A lower bound worked in full for FSC⁺, (4e, 4o)

The model geometry is Cs, with these bond lengths in Å: C–S 1.67; S–F 1.61. Angle: F–S–C 83°. H is the Coulomb Hamiltonian of 4 electrons in the 4 natural orbitals of a ¹A′ CASSCF/cc-pVTZ solution, with 13 inner orbitals (11 a′, 2 a″) kept full.

Orbitals (Cs labels; main atomic weights):
1 (a′): on C; C 2s 75%, C 2p 25%
2 (a″): π(C–S); S 3p 64%, C 2p 32%
3 (a″): π*(C–S); C 2p 65%, S 3p 31%
4 (a′): C 2p

With E_pq = Σ_σ a†_pσ a_qσ, and leaving out the constant energy of the nuclei and inner orbitals, H = Σ h_pq E_pq + ½ Σ (pq|rs)(E_pq E_rs − δ_qr E_ps). The integrals below, rounded to whole millihartrees (mEh), define this finite model, whose lower bounds say nothing about the continuum. Those not related to them by permutation symmetry are zero.
h₁₁ = −2204, h₂₂ = −1843, h₃₃ = −1780, h₄₄ = −1951, h₂₃ = 214
(11|11) = 652, (22|22) = 431, (33|33) = 466, (44|44) = 663, (11|22) = 345, (11|33) = 456, (11|44) = 618, (22|33) = 416, (22|44) = 360, (33|44) = 459
(12|12) = 25, (13|13) = 67, (14|14) = 128, (23|23) = 125, (24|24) = 9, (34|34) = 21
(11|14) = −3, (11|23) = −143, (12|13) = −39, (12|34) = −1, (13|24) = −1, (13|34) = 1, (14|22) = 2, (14|23) = 2, (14|33) = 1, (14|44) = −3, (22|23) = 17, (23|33) = −52, (23|44) = −139, (24|34) = −13

Enclose its lowest singlet energy E by a trial state and a certificate short enough to check.

Energy bounds are rounded outwards (lower ones down, upper ones up), and floors on eigenvalues and the certificate's constant are rounded down. Gaps come from the printed energies.

The determinant Φ with occupations |2200⟩ has E₀ = 2h₁₁ + 2h₂₂ + (11|11) + (22|22) + 4(11|22) − 2(12|12) = −5681. These orthogonal functions have its spin:
E₃₂²Φ/2, with coupling to Φ (23|23) = 125, lies −2h₂₂ + 2h₃₃ − (22|22) + (33|33) − 4(11|22) + 4(11|33) + 2(12|12) − 2(13|13) = 521 above it
E₄₁²Φ/2, with coupling to Φ (14|14) = 128, lies −2h₁₁ + 2h₄₄ − (11|11) + (44|44) − 4(11|22) + 4(22|44) + 2(12|12) − 2(24|24) = 609 above it
E₃₁²Φ/2, with coupling to Φ (13|13) = 67
E₃₁²E₄₂²Φ/4, with coupling to Φ 0
On Φ and these, H − E₀ has the lower triangle [0; 125, 521; 128, 0, 609; 67, 25, 21, 746; 0, 128, 125, 9, 1142]. The coefficients 1, −0.22, −0.2, −0.07, 0.04 give E ≤ −5681 − 63.4662/1.0949 ≤ −5738.96. Full CI, which is numerically exact, gives E ≤ −5739.034, so the correlation energy E₀ − E is 58.034 mEh.

On 4 electrons, H is a sum over pairs of K = (h + h′)/3 + v, where h and h′ act on the pair's two electrons and v is their repulsion. A singlet has on average 3 singlet and 3 triplet pairs. Each costs at least K's lowest eigenvalue for its spin (the D condition). The normalized pair 11 has 2×(−2204)/3 + 652 = −817.3, and 12 has (−2204 − 1843)/3 + 345 ± 25. Here are K's blocks, as rounded lower triangles, each with a floor on its eigenvalues that was proved by exact elimination.
Singlet 11, 14, 22, 23, 33, 44: [−817.3; −4.2, −639.0; 25.0, 0, −797.7; −55.2, −2.0, 124.9, −666.7; 67.0, 1.4, 125.0, 27.3, −720.7; 128.0, −4.2, 9.0, −18.4, 21.0, −637.7] ≥ −924.5
Singlet 12, 13, 24, 34: [−979.0; −110.7, −805.0; 2.0, 1.0, −895.7; 1.0, 2.0, −80.7, −763.7] ≥ −1032.9
Triplet 12, 13, 24, 34: [−1029.0; −32.7, −939.0; −2.0, −3.0, −913.7; −3.0, 0, −54.7, −805.7] ≥ −1039.8
Triplet 14: −895.0
Triplet 23: at least −916.7
So E ≥ −3×1032.9 − 3×1039.8 = −6218.1, a gap of 825% of the correlation energy.

Holes give the Q condition. The full shell has the Fock elements F₁₁ = −2204 + 652 + 2×345 − 25 + 2×456 − 67 + 2×618 − 128 = 1066, F₂₂ = −1843 + 431 + 2×345 − 25 + 2×416 − 125 + 2×360 − 9 = 671, F₃₃ = −1780 + 466 + 2×456 − 67 + 2×416 − 125 + 2×459 − 21 = 1135, F₄₄ = −1951 + 663 + 2×618 − 128 + 2×360 − 9 + 2×459 − 21 = 1428, F₁₄ = −1 and F₂₃ = −333, and the energy tr(h + F) = −3478. Its 4 holes have −F for h and the same repulsion, and form 3 singlet and 3 triplet pairs.
Singlet 11, 14, 22, 23, 33, 44: [−58.7; −3.8, −85.3; 25.0, 0, −16.3; −55.2, −2.0, 181.0, −61.0; 67.0, 1.4, 125.0, 83.4, −290.7; 128.0, −3.8, 9.0, −18.4, 21.0, −289.0] ≥ −357.7
Singlet 12, 13, 24, 34: [−209.0; −71.0, −210.7; 2.3, 1.0, −330.7; 1.0, 2.3, −41.0, −374.3] ≥ −399.1
Triplet 12, 13, 24, 34: [−259.0; 7.0, −344.7; −2.3, −3.0, −348.7; −3.0, −0.3, −15.0, −416.3] ≥ −419.6
Triplet 14: at least −341.4
Triplet 23: −311.0
So E ≥ −3478 − 3×399.1 − 3×419.6 = −5934.1, a gap of 336%.

Subtracting squares first does better. Let γ_pq = ⟨E_pq⟩ and Γ_pq,rs = Σ_στ ⟨a†_pσ a†_qτ a_sτ a_rσ⟩ = Γ_qp,sr = Γ_rs,pq in a real state, so that ⟨H⟩ = Σ h_pq γ_pq + ½ Σ (pr|qs) Γ_pq,rs. ‖B‖² is ⟨B†B⟩ summed over any spin components, P†_pq = a†_p↑a†_q↓ + a†_q↑a†_p↓ (one term if p = q), and σ_pq = a†_p σ a_q with Pauli's matrices.
s₁ = ‖P†₂₂ + 0.89P†₂₃ + 0.23P†₃₃‖² = 2.6371 − 1.7921γ₂₂ − 0.845γ₃₃ − 2.1894γ₂₃ + 0.5Γ₂₂,₂₂ + 0.7921Γ₂₃,₂₃ + 0.7921Γ₂₃,₃₂ + 0.02645Γ₃₃,₃₃ + 1.78Γ₂₂,₂₃ + 0.23Γ₂₂,₃₃ + 0.4094Γ₂₃,₃₃
s₂ = ‖P†₁₁ + 0.38P†₂₂ + 0.21P†₄₄ + 0.17P†₃₃‖² = 1.2174 − γ₁₁ − 0.1444γ₂₂ − 0.0289γ₃₃ − 0.0441γ₄₄ + 0.5Γ₁₁,₁₁ + 0.0722Γ₂₂,₂₂ + 0.01445Γ₃₃,₃₃ + 0.02205Γ₄₄,₄₄ + 0.38Γ₁₁,₂₂ + 0.17Γ₁₁,₃₃ + 0.21Γ₁₁,₄₄ + 0.0646Γ₂₂,₃₃ + 0.0798Γ₂₂,₄₄ + 0.0357Γ₃₃,₄₄
s₃ = ‖σ₁₁ + 0.48σ₂₃ + 0.42σ₄₄ − 0.1σ₃₂‖² = 3γ₁₁ + 0.03γ₂₂ + 0.6912γ₃₃ + 0.5292γ₄₄ − 3Γ₁₁,₁₁ − 0.84Γ₁₄,₁₄ − 1.68Γ₁₄,₄₁ − 0.4808Γ₂₃,₂₃ − 0.2404Γ₂₃,₃₂ − 0.5292Γ₄₄,₄₄ − 0.76Γ₁₂,₁₃ − 1.52Γ₁₂,₃₁ + 0.288Γ₂₂,₃₃ − 0.3192Γ₂₄,₃₄ − 0.6384Γ₂₄,₄₃
s₄ = ‖P†₁₁ − 0.39P†₂₂ − 0.27P†₂₃ + 0.21P†₄₄‖² = 1.342 − γ₁₁ − 0.225γ₂₂ − 0.0729γ₃₃ − 0.0441γ₄₄ − 0.2106γ₂₃ + 0.5Γ₁₁,₁₁ + 0.07605Γ₂₂,₂₂ + 0.0729Γ₂₃,₂₃ + 0.0729Γ₂₃,₃₂ + 0.02205Γ₄₄,₄₄ − 0.39Γ₁₁,₂₂ − 0.54Γ₁₁,₂₃ + 0.21Γ₁₁,₄₄ + 0.2106Γ₂₂,₂₃ − 0.0819Γ₂₂,₄₄ − 0.1134Γ₂₃,₄₄
s₅ = ‖σ₃₃ − 0.27σ₁₁‖² = 0.2187γ₁₁ + 3γ₃₃ − 0.2187Γ₁₁,₁₁ + 0.54Γ₁₃,₁₃ + 1.08Γ₁₃,₃₁ − 3Γ₃₃,₃₃
s₆ = ‖E₁₂ − 0.84E₁₃‖² = γ₂₂ + 0.7056γ₃₃ − 1.68γ₂₃ + Γ₁₂,₂₁ + 0.7056Γ₁₃,₃₁ − 1.68Γ₁₂,₃₁
s₇ = ‖E₁₄ + 0.24E₂₂ + 0.22E₄₁ − 0.22E₁₁‖² = 0.0968γ₁₁ + 0.0576γ₂₂ + γ₄₄ − 0.44γ₁₄ + 0.0484Γ₁₁,₁₁ − 0.1056Γ₁₂,₁₂ + 1.0484Γ₁₄,₄₁ + 0.0576Γ₂₂,₂₂ − 0.5368Γ₁₁,₁₄ + 0.44Γ₁₁,₄₄ + 0.5856Γ₁₂,₄₂
s₈ = ‖E₁₄ + 0.22E₄₁ + 0.14E₂₃ + 0.12E₃₂‖² = 0.0484γ₁₁ + 0.0144γ₂₂ + 0.0196γ₃₃ + γ₄₄ + 1.0484Γ₁₄,₄₁ + 0.034Γ₂₃,₃₂ + 0.44Γ₁₁,₄₄ + 0.3016Γ₁₂,₄₃ + 0.3328Γ₁₃,₄₂ + 0.0336Γ₂₂,₃₃
s₉ = ‖P†₂₂ − 0.4P†₁₁ + 0.19P†₃₃ − 0.07P†₄₄‖² = 1.201 − 0.16γ₁₁ − γ₂₂ − 0.0361γ₃₃ − 0.0049γ₄₄ + 0.08Γ₁₁,₁₁ + 0.5Γ₂₂,₂₂ + 0.01805Γ₃₃,₃₃ + 0.00245Γ₄₄,₄₄ − 0.4Γ₁₁,₂₂ − 0.076Γ₁₁,₃₃ + 0.028Γ₁₁,₄₄ + 0.19Γ₂₂,₃₃ − 0.07Γ₂₂,₄₄ − 0.0133Γ₃₃,₄₄

In ⟨H⟩ − 134.4s₁ − 210s₂ − 32.3s₃ − 159s₄ − 41.7s₅ − 17.3s₆ − 9s₇ − 19s₈ − s₉, these coefficients change:
constant: −2.6371×134.4 − 1.2174×210 − 1.342×159 − 1.201×1 ≥ −824.66
γ₁₁: −2204 + 210 − 3×32.3 + 159 − 0.2187×41.7 − 0.0968×9 − 0.0484×19 + 0.16×1 ≈ −1942.65
γ₂₂: −1843 + 1.7921×134.4 + 0.1444×210 − 0.03×32.3 + 0.225×159 − 17.3 − 0.0576×9 − 0.0144×19 + 1 ≈ −1554.1
γ₃₃: −1780 + 0.845×134.4 + 0.0289×210 − 0.6912×32.3 + 0.0729×159 − 3×41.7 − 0.7056×17.3 − 0.0196×19 + 0.0361×1 ≈ −1808.74
γ₄₄: −1951 + 0.0441×210 − 0.5292×32.3 + 0.0441×159 − 9 − 19 + 0.0049×1 ≈ −1979.82
γ₁₄: 0.44×9 = 3.96
γ₂₃: 428 + 2.1894×134.4 + 0.2106×159 + 1.68×17.3 ≈ 784.8
Γ₁₁,₁₁: 326 − 0.5×210 + 3×32.3 − 0.5×159 + 0.2187×41.7 − 0.0484×9 − 0.08×1 ≈ 247
Γ₁₂,₁₂: 345 + 0.1056×9 ≈ 345.95
Γ₁₂,₂₁: 25 − 17.3 = 7.7
Γ₁₃,₁₃: 456 − 0.54×41.7 ≈ 433.48
Γ₁₃,₃₁: 67 − 1.08×41.7 − 0.7056×17.3 ≈ 9.76
Γ₁₄,₁₄: 618 + 0.84×32.3 ≈ 645.13
Γ₁₄,₄₁: 128 + 1.68×32.3 − 1.0484×9 − 1.0484×19 ≈ 152.91
Γ₂₂,₂₂: 215.5 − 0.5×134.4 − 0.0722×210 − 0.07605×159 − 0.0576×9 − 0.5×1 ≈ 120.03
Γ₂₃,₂₃: 416 − 0.7921×134.4 + 0.4808×32.3 − 0.0729×159 ≈ 313.48
Γ₂₃,₃₂: 125 − 0.7921×134.4 + 0.2404×32.3 − 0.0729×159 − 0.034×19 ≈ 14.07
Γ₃₃,₃₃: 233 − 0.02645×134.4 − 0.01445×210 + 3×41.7 − 0.01805×1 ≈ 351.49
Γ₄₄,₄₄: 331.5 − 0.02205×210 + 0.5292×32.3 − 0.02205×159 − 0.00245×1 ≈ 340.45
Γ₁₁,₁₄: −6 + 0.5368×9 ≈ −1.17
Γ₁₁,₂₂: 25 − 0.38×210 + 0.39×159 + 0.4×1 = 7.61
Γ₁₁,₂₃: −78 + 0.54×159 = 7.86
Γ₁₁,₃₃: 67 − 0.17×210 + 0.076×1 ≈ 31.38
Γ₁₁,₄₄: 128 − 0.21×210 − 0.21×159 − 0.44×9 − 0.44×19 − 0.028×1 ≈ 38.16
Γ₁₂,₁₃: −286 + 0.76×32.3 ≈ −261.45
Γ₁₂,₃₁: −78 + 1.52×32.3 + 1.68×17.3 = 0.16
Γ₁₂,₄₂: 4 − 0.5856×9 ≈ −1.27
Γ₁₂,₄₃: 4 − 0.3016×19 ≈ −1.73
Γ₁₃,₄₂: 4 − 0.3328×19 ≈ −2.32
Γ₂₂,₂₃: 34 − 1.78×134.4 − 0.2106×159 ≈ −238.72
Γ₂₂,₃₃: 125 − 0.23×134.4 − 0.0646×210 − 0.288×32.3 − 0.0336×19 − 0.19×1 ≈ 70.39
Γ₂₂,₄₄: 9 − 0.0798×210 + 0.0819×159 + 0.07×1 ≈ 5.33
Γ₂₃,₃₃: −104 − 0.4094×134.4 ≈ −159.02
Γ₂₃,₄₄: −26 + 0.1134×159 ≈ −7.97
Γ₂₄,₃₄: −278 + 0.3192×32.3 ≈ −267.69
Γ₂₄,₄₃: −26 + 0.6384×32.3 ≈ −5.38
Γ₃₃,₄₄: 21 − 0.0357×210 + 0.0133×1 ≈ 13.52
Sharing each, unrounded, among its equal moments gives new integrals, and a new K.
Singlet 11, 14, 22, 23, 33, 44: [−801.09; 0.11, −509.45; 7.61, 0, −796.01; 5.56, −2.00, 16.18, −793.40; 31.38, 1.41, 70.39, 72.53, −502.84; 38.16, −3.31, 5.33, −5.64, 13.52, −638.97] ≥ −812.13
Singlet 12, 13, 24, 34: [−811.93; 0.15, −807.22; 0.02, −2.16, −808.97; −1.87, 2.66, −5.73, −782.85] ≥ −812.12
Triplet 12, 13, 24, 34: [−827.33; −0.01, −826.74; −0.02, 0.16, −826.97; −0.13, −0.66, −0.35, −824.85] ≥ −827.35
Triplet 14: at least −815.27
Triplet 23: at least −821.54
So E ≥ −824.66 − 3×812.13 − 3×827.35 = −5743.10, a gap of 7.0%, and with the short trial state −5743.10 ≤ E ≤ −5738.96.

What each square buys, with the weights optimized afresh each time:
square | E ≥ with those up to it | E ≥ with all but it
s₁ | −5979 | −5902.9
s₂ | −5933.6 | −5879.0
s₃ | −5905.0 | −5865.3
s₄ | −5784.7 | −5808.4
s₅ | −5765.0 | −5773.5
s₆ | −5752.2 | −5764.2
s₇ | −5746.6 | −5745.9
s₈ | −5743.4 | −5746.5
s₉ | −5742.9 | −5743.4

A semidefinite program over all squares of aa, a†a† and a†a (DQG) certifies −5740.248 (a gap of 2.1%, in 0.02 s). Adding T1 and T2′, the sums of two squares of cubic operators whose three-electron terms cancel, gives −5739.035 (exact but for rounding).